A Delsarte–Yudin test of 3 mutually unbiased bases in dimension 23 as a ground state of 1/(r² + 1)² on ℂP²²

N = 69 pure states of a system with 23 levels act as classical particles. Unit vectors x and y have the distance r = √(1 − |⟨x,y⟩|²). The energy E sums 1/(r² + 1)² over all 2346 pairs, and E₀ is its minimum. The candidate is 3 of the 24 mutually unbiased bases that are known to exist here.

Bounds are rounded outwards (lower ones down, upper ones up). Unlike other decimals, differences from a bound (also as percentages) use its printed value.

A vector is orthogonal to the 22 others of its basis, and has squared overlap 1/23 with the 46 in other bases.

With t = |⟨x,y⟩|², a pair has f(t) = 1/(2 − t)². The zonal polynomials of ℂP²² are P₁ = (23t − 1)/22, P₂ = (300t² − 48t + 1)/253, P₃ = (2925t³ − 975t² + 75t − 1)/2024, … Decimals are calculated from unrounded values, and then rounded.
t | partners n | f | P₁ | P₂ | P₃
0 | 22 | 1/4 | −1/22 | 1/253 | −1/2024
1/23 | 46 | 529/2025 | 0 | −25/12167 | 91/279841
So E/N = ½ Σ n f = 70943/8100. The candidate's structure factors S_k = 1 + Σ n P_k are S₁ = 0, S₂ = 525/529, S₃ = 48867/48668, so it's a 1-design. Any configuration's S_k are sums of squares, and for h = Σ c_k P_k,
2E/N = 69c₀ − h(1) + Σ n (f − h) + Σ_(k≥1) c_k S_k.
A bound needs h ≤ f and c₁, c₂, … ≥ 0.

Interpolating f at its own 0, 1/23, 1/23 gives Newton coefficients 1/4, 2093/8100, 72473/364500, and h = 0.2615791 + 0.269321 P₁ + 0.1676787 P₂. It proves E₀/N ≥ 8.67518, and misses the candidate by (c₂S₂)/2 ≈ 0.0832.

With S₁ = 0 the 68 partners have the mean t = 1/34, so Jensen's inequality suggests a tangent there. At t = 1/34, f = 1156/4489 and f′ = 78608/300763, so the tangent is h = 0.2611948 + 0.2499984 P₁. The slack f − h = (1156/300763)(t − 1/34)²(203 − 68t)/(2 − t)² is nonnegative on [0, 1). Hence E₀/N ≥ (69c₀ − h(1))/2 ≈ (69 × 0.2611948 − 153748/300763)/2, and
8.75562 ≤ E₀/N ≤ 8.75840.

These bounds differ by 0.00278, which is 2.0% of the 0.136 saved over random positions. Of the slack, 67.0% comes from t = 0 and 33.0% from t = 1/23. The candidate is not a ground state: numerical descent reaches a verified E/N ≤ 8.75563, which is below the candidate's E/N by 0.00277, or over 99% of the gap. So 8.75562 ≤ E₀/N ≤ 8.75563.